A band-filling lower bound for the Hubbard model on the kagome bilayer at n = 1

Spin-½ electrons move on an infinite two-dimensional lattice with sites A, B, C, D, E and F in each cell. Each cell's bonds, with the far end's cell offset in brackets, are of two types:
  α: A–B, A–C, B–C, D–E, D–F, E–F, B–A(1,0), E–D(1,0), C–A(0,1), F–D(0,1), B–C(1,−1), E–F(1,−1)
  β (between the layers): A–D, B–E, C–F
Each site has five bonds.

  H = −Σ_bonds t T_ij + Σ_sites U d_i,

with T_ij = Σ_σ (c†_iσ c_jσ + h.c.), n_i = n_i↑ + n_i↓ and d_i = n_i↑ n_i↓. Here t = 1 and U = 4. There is n = 1 electron per site, and e is the ground-state energy per site. How well does Pauli's principle for the Hubbard operators bound e?

Bounds are rounded outwards (lower ones down, upper ones up), and a tiny safety margin can shift even round values. Gaps and percentages come from the printed numbers.

All sites are equivalent, so a ground state averaged over lattice symmetries and spin rotations has ⟨n_iσ⟩ = 1/2. Split c_σ into ξ_σ = c_σ(1 − n_−σ) and η_σ = c_σ n_−σ. Their mean anticommutators are 1/2 and 1/2, with no cross term. On a site Σ_σ η†η = 2d and ξ†η = 0, so for any μ and λ, H − μN is a quadratic form in (ξ, η). Each level ε of the hopping matrix gives it the block [[ε − μ, ε − λ], [ε − λ, ε − μ + 2]]. Since 0 ≤ A†A ≤ {A, A†} for any sum A of these operators, the matching block of occupations lies between 0 and diag(1/2, 1/2). Its least energy f is the sum of the negative eigenvalues of that diagonal matrix times the form's block. They solve E² − τE + D = 0, with τ the product's trace and D its determinant. With both spins,
  e ≥ μ + 2 avg f(ε),
where avg is the mean over the levels.

Let w sum the products of t over the walks of j steps from A to each site. By j:
    1: 1 on B(−1,0), C(0,−1), B, C, D. Σw² = 5.
    2: 5 on A; 2 on E(−1,0), F(0,−1), E, F; 1 on A(−1,0), B(−1,0), C(−1,0), B(−1,1), A(0,−1), B(0,−1), C(0,−1), B, C, A(0,1), C(1,−1), A(1,0). Σw² = 53.
    3: 13 on D; 10 on 4 sites; 4 on A; 3 on 12 sites; 2 on 10 sites; 1 on 12 sites. Σw² = 745.
    4: 53 on A; 32 on 4 sites; 21 on 4 sites; 18 on 4 sites; 17 on 4 sites; 16 on D; 8 on 10 sites; 6 on A(−1,1), A(1,−1); 4 on 20 sites; 3 on 4 sites; 2 on A(−1,−1), A(1,1); 1 on 16 sites. Σw² = 12469.
    5: 181 on D; 141 on 4 sites; 100 on A; 85 on 4 sites; 70 on 4 sites; 65 on 4 sites; 56 on 4 sites; 54 on 4 sites; 52 on A(−1,1), A(1,−1); 30 on 10 sites; 27 on 4 sites; 20 on 8 sites; 15 on 4 sites; 10 on D(−1,−1), D(1,1); 8 on A(−1,−1), A(1,1); 6 on 4 sites; 5 on 24 sites; 4 on 4 sites; 2 on 10 sites; 1 on 12 sites. Σw² = 234505.
The moment M_j = avg ε^j is (−1)^j w at the start, and M_2j = Σw². These and longer walks give M_1 = 0, M_2 = 5, M_3 = −4, M_4 = 53, M_5 = −100, M_6 = 745, M_7 = −2184 and M_8 = 12469.

A site's |t| add up to 5, so x = ε/5 lies in [−1, 1], and any polynomial p(x) ≤ f there gives a bound. It suffices that p ≤ 0, p ≤ τ and p² − τp + D ≥ 0, which exact root isolation confirms. The mean of x^j is M_j/5^j.
  μ = 0.8, λ = 0: τ = ε + 0.2, D = 0.1ε − 0.24, p = −2.55x² + 2.5x − 0.615, and 0.8 + 2(−0.615 − 2.55 × 0.2) gives e ≥ −1.4500.
  μ = 1.1, λ = 0.1: τ = ε − 0.1, D = −0.25, p = 1.394x⁴ − 0.079x³ − 3.319x² + 2.628x − 0.675, and 1.1 + 2(−0.675 − 3.319 × 0.2 − 0.079 × (−0.032) + 1.394 × 0.0848) gives e ≥ −1.3362.
  μ = 1.2, λ = 0.1: τ = ε − 0.2, D = −0.05ε − 0.2425, p = −3.403x⁶ − 0.318x⁵ + 5.339x⁴ + 0.032x³ − 4.421x² + 2.645x − 0.648, and 1.2 + 2(−0.648 − 4.421 × 0.2 + 0.032 × (−0.032) + 5.339 × 0.0848 − 0.318 × (−0.032) − 3.403 × 0.04768) gives e ≥ −1.2652.
For the last, with each entry rounded from its exact value:
ε | τ | D | roots | f | p
−5 | −5.200 | 0.008 | −5.199, −0.001 | −5.200 | −5.492
−3.75 | −3.950 | −0.055 | −3.964, 0.014 | −3.964 | −3.973
−2.5 | −2.700 | −0.118 | −2.743, 0.043 | −2.743 | −2.789
−1.25 | −1.450 | −0.180 | −1.565, 0.115 | −1.565 | −1.566
0 | −0.200 | −0.243 | −0.602, 0.402 | −0.602 | −0.648
1.25 | 1.050 | −0.305 | −0.237, 1.287 | −0.237 | −0.243
2.5 | 2.300 | −0.368 | −0.150, 2.450 | −0.150 | −0.156
3.75 | 3.550 | −0.430 | −0.117, 3.667 | −0.117 | −0.129
5 | 4.800 | −0.493 | −0.100, 4.900 | −0.100 | −0.774

Upper bounds come from trial states. Uncorrelated sites, filled at random so as to minimize just the on-site terms, have energy 0. A Hartree–Fock state with no appreciable local spins and about equal densities on all sites gives e ≤ −0.8696. Separate strips holding 11/15 of the bonds, in matrix-product states of bond dimension 50, give e ≤ −0.8003. A gap is the distance from a lower bound to −0.8696, relative to the energy 0.8696 gained over the uncorrelated sites.

Higher degrees use longer walks:
highest degree allowed | μ | λ | lower bound | gap | seconds
2 | 0.8 | 0 | −1.4500 | 67% | 0.1
4 | 1.1 | 0.1 | −1.3362 | 54% | 0.2
6 | 1.2 | 0.1 | −1.2652 | 45% | 0.2
8 | 1.28 | 0.3 | −1.2292 | 41% | 0.2
12 | 1.26 | 0.26 | −1.2242 | 41% | 0.4
16 | 1.32 | 0.27 | −1.2232 | 41% | 0.7
24 | 1.28 | 0.27 | −1.2227 | 41% | 2

Bounding the two parts of H separately gives −1.8774 for the free band (at degree 24) and 0 for the on-site term, a gap of 116%. The table's last row closes 65% of that. With λ = μ, so that no multiple of ξ†η = 0 is added to H − μ Σ c†c, degree 24 gives −1.4989 in place of −1.2227.

Anderson's bound instead spreads one cell of H − μN over equivalent terms of an operator h on the sites A01 B01 C01 E01 C10 A11, numbered from 1, and takes its lowest level over all particle numbers. Sites are named by position, so B10 is site B of cell (1,0). The best weights, at μ = 2.09, round to
  h = −11.65(T_12 + T_23 + T_25 + T_26)/4 − 0.35(T_13 + T_56)/2 − 3 T_24 + 2.46(d_1 + d_3 + d_5 + d_6)/4 + 21.52 d_2 + 0.02 d_4 − 1.67(n_1 + n_3 + n_5 + n_6)/4 − 10.96 n_2 + 0.09 n_4.
With 0, 1, 2, … electrons the lowest levels are about 0.00, −14.11, −20.19, −20.73, −21.16, −21.198, −21.215, −21.16, −21.09, −20.77, −20.45, −14.78, −1.08. The proved minimum gives e ≥ [−21.2149 + 2.09 × 6]/6 ≥ −1.4459. A separate certificate, not shown, has less rounded coefficients, and its own minimum over all particle numbers gives −1.4457.
Below, U varies, and new upper bounds are from mean-field states.
U | separate parts | degree 24 | cluster | upper bound
1 | −1.8774 | −1.6588 | −2.0001 | −1.6196
2 | −1.8774 | −1.4860 | −1.7913 | −1.3696
4 | −1.8774 | −1.2227 | −1.4457 | −0.8696
8 | −1.8774 | −0.8855 | −0.9411 | −0.4735
16 | −1.8774 | −0.5496 | −0.4538 | −0.2462
The cluster beats the degree-24 bound at U = 16.

Result: −1.2227 ≤ e ≤ −0.8696, a gap of 41%. The lower bound comes from band filling at degree 24, by a separate certificate that is not shown.